Two proposed lower bounds for three attracting masses, 1, 9 and 9

In the 3D continuum (ħ = 1), three particles with masses 1, 9 and 9 have
H = p₁²/2 + p₂²/18 + p₃²/18 − 1/r₁₂ − 5/r₁₃ − 5/r₂₃.
E is the bottom of the spectrum at zero total momentum, with no exchange symmetry imposed.
Test these claims.
(a) E is concave in the inverse masses and couplings, so they may be replaced by their means, 11/27 and 11/3. Hall and Post's bound then gives E ≥ −(9/8)·(11/3)²/(11/27).
(b) With reduced masses 0.9, 0.9 and 9/2, no pair can lie below its own ground state, so E ≥ −0.45 − 45/4 − 225/4.

Final and intermediate bounds are rounded outwards (lower ones down, upper ones up) unless marked otherwise, with their coefficients rounded in the safe direction. The gap comes from the printed bounds.

1. A trial state. Any state's mean energy bounds E from above. Put r₁₂ = x + y, r₁₃ = x + z, r₂₃ = y + z, with volume r₁₂r₁₃r₂₃ dx dy dz. For the weight exp(−αx − βy − γz), let Π = αβγ. In units of 1/Π³, the overlap (the integral of 1) is 2(α + β + γ)(αβ + αγ + βγ) − 4Π, and the integral of 1/r₁₂ is 2α²β² + (α + β + γ)Π. By parts, ψ = e^(−F) has ⟨p²⟩ = ⟨∇²F⟩/2. Take ψ = exp(−r₁₂/2 − r₁₃/2 − 4r₂₃).
ψ² has (α, β, γ) = (2, 9, 9), Π = 162 and overlap 2·20·117 − 4·162 = 4032. 1/r₁₂ gives 2·18² + 3240 = 3888, 1/r₁₃ gives 2·18² + 3240 = 3888 and 1/r₂₃ gives 2·81² + 3240 = 16362.
Then p₁² gives (1/2)·3888 + (1/2)·3888 = 3888, p₂² gives (1/2)·3888 + 4·16362 = 67392 and p₃² gives (1/2)·3888 + 4·16362 = 67392. The kinetic energy is (1/2)·3888 + (1/18)·67392 + (1/18)·67392 = 9432 and the net attraction is 3888 + 5·3888 + 5·16362 = 105138.
Multiplying the exponents by λ gives ⟨H⟩ ≤ 2.3393λ² − 26.075λ. At λ ≈ 5.573, E ≤ −26.075²/(4·2.3393) ≤ −72.66.

2. A bound that holds. Each of these momenta is conjugate to its pair's separation, and is squared using p₁ + p₂ + p₃ = 0:
k₁₂ = p₁, k₁₂² = p₁²
k₁₃ = 0.98p₁ − p₃/50, k₁₃² = 0.98p₁² − 0.0196p₂² + p₃²/50
k₂₃ = 0.58p₂ − 0.42p₃, k₂₃² = −0.2436p₁² + 0.58p₂² + 0.42p₃²
The kinetic energy is at least 0.0877k₁₂² + 0.448k₁₃² + 0.11k₂₃², term by term:
p₁²: 0.0877 + 0.98·0.448 − 0.2436·0.11 ≤ 1/2
p₂²: −0.0196·0.448 + 0.58·0.11 ≤ 1/18
p₃²: 0.02·0.448 + 0.42·0.11 ≤ 1/18
As ak² − g/r ≥ −g²/(4a), E ≥ −(1/0.0877 + 25/0.448 + 25/0.11)/4 ≥ −73.62.

3. The claims.
(a) comes to −37.13 (rounded down), and is false: the trial state lies at least 35.53 below it. Concavity runs the other way: the symmetric system is the mean of the six relabellings of this one, so its energy is at least E.
(b) comes to −67.95, and is false: the trial state lies at least 4.71 below it. At zero total momentum the pairs' kinetic energies add up to the total only with the weights (mᵢ + mⱼ)/19, which are 10/19, 10/19 and 18/19.

Result: −73.62 ≤ E ≤ −72.66. The gap is 1.3% of the trial state's total binding, 72.66.